10 + 5 unequal charges on the sphere S³ with the inverse-cube repulsion 1/r³

15 classical particles lie on the unit sphere in ℝ⁴: 10 of kind A with charge q = 1 and 5 of kind B with charge q = 2. A pair at chord distance r has the energy qq′ times 1/r³. Enclose the lowest total energy E₀.

Bounds are rounded outwards (lower ones down, upper ones up). Unless stated otherwise, gaps come from the printed bounds, and shares of the gap are rounded so that they add up.

With t = x·y = 1 − r²/2, two unit charges have f(t) = 1/(2 − 2t)^(3/2). The zonal polynomials of S³ are P₁ = t, P₂ = (4t² − 1)/3, P₃ = 2t³ − t, P₄ = (16t⁴ − 12t² + 1)/5, … By the addition theorem, Σ_ij z_i z_j P_k(t_ij) ≥ 0 for any weights z.

First take z = q. Then any h = Σ c_k P_k ≤ f with c₁, c₂, … ≥ 0 gives E₀ ≥ [400c₀ − 30h(1)]/2, as Σq = 20 and Σq² = 30. That is the Delsarte–Yudin problem for M = 40/3 ≈ 13.333 equal particles. If their low multipoles vanished, a particle's partners would have Σ t^j = M⟨t^j⟩ − 1, with the uniform average ⟨t^j⟩, that is −1, 2.3333, −1, 0.6667, … The best h of degree m touches f at the nodes t of their Gauss or Radau rule, with weights w, and proves 15 Σ w f. The table uses the unrounded t and w.
m | t (w) | f(t) | lower bound
1 | −3/37 (12.33) | 0.3145 | 58.1
2 | −1 (2.19), 2/17 (10.14) | 0.1250, 0.4266 | 68.99
3 | −0.619 (4.78), 0.259 (7.56) | 0.1717, 0.5539 | 75.08

A single h touches f at the same t for all pairs, whatever their charges. Instead give pairs of the kinds a and b their own h_ab = c_ab + Σ G_k[a, b] P_k ≤ f. If the matrices G_k are positive semidefinite, each multipole term T_k = ½ Σ_ij q_i q_j G_k[a_i, a_j] P_k(t_ij) is nonnegative, and E is a constant plus Σ_pairs qq′(f − h_ab) + Σ T_k. A certificate of degree 4, checked in interval arithmetic, is
h_AA = 0.62116 + 1.0729 P₁ + 0.9716 P₂ + 0.5703 P₃ + 0.1754 P₄
h_AB = 0.56605 + 0.8967 P₁ + 0.7068 P₂ + 0.3321 P₃ + 0.0518 P₄
h_BB = 0.51986 + 0.7495 P₁ + 0.5142 P₂ + 0.1934 P₃ + 0.0153 P₄
The G_k pass an exact positivity test, with determinants 6.8×10⁻⁵, 3.0×10⁻⁵, 5.6×10⁻⁶, 3.8×10⁻⁷. The constant is qq′c_ab for each pair, less ½q² Σ_k G_k[a, a] for each particle:
E₀ ≥ 45 × 0.62116 + 100 × 0.56605 + 40 × 0.51986 − 5 × 2.7902 − 10 × 1.4724 = 76.6766.

Semidefinite programs give the best certificates. The middle columns are the dual optimum's nearest shell with at least 0.05 partners, as t (partners), and are uncertified.
degree | A around A | A around B | B around B | lower bound | seconds
1 | −0.031 (9) | −0.082 (10) | −0.135 (4) | 58.3 | 0.09
2 | 0.196 (6.69) | 0.116 (8.96) | 0.029 (2.92) | 69.40 | 0.1
4 | 0.396 (4.44) | 0.27 (6.38) | 0.118 (2.52) | 76.682 | 0.2
5 | 0.396 (4.44) | 0.27 (6.38) | 0.118 (2.52) | 76.682 | 0.3
9 | 0.398 (4.9) | 0.272 (5.59) | 0.111 (3.17) | 76.704 | 0.5
16 | 0.398 (4.9) | 0.272 (5.59) | 0.111 (3.17) | 76.704 | 0.8

The best of 800 numerical descents has its nearest pairs in these ranges (up to four in a row).
pairs | t (partners) | energy of all such pairs
A around A | 0.45 to 0.35 (3.8), 0.02 to −0.003 (0.6), −0.21 (0.8), −0.4 to −0.49 (1.6) | 20.596
A around B | 0.36 to 0.25 (6.2), −0.29 (0.4), −0.36 to −0.37 (0.6), −0.53 (0.4) | 44.551
B around B | 0.06 to 0.02 (2.8), −0.7 to −0.72 (1.2) | 12.177
So 76.704 ≤ E₀ ≤ 77.324. Relative to the upper bound, the gap is 2.9% with a single h of degree 3, and with matrices 25% at degree 1, 10% at 2, 0.83% at 4, 0.83% at 5, 0.80% at 9 and 0.80% at 16.

From unrounded values, the last gap comes from f − h on AB pairs (28%), T₄ (26%), f − h on AA pairs (23%), T₇ (9%) and other terms, each no larger (14% in all). In the degree-16 certificate, the top eigenvectors of G₁, G₂, …, times the charges, weight a B 1.68, 1.46, 1.18, 0.63 times as much as an A, against the charge ratio 2.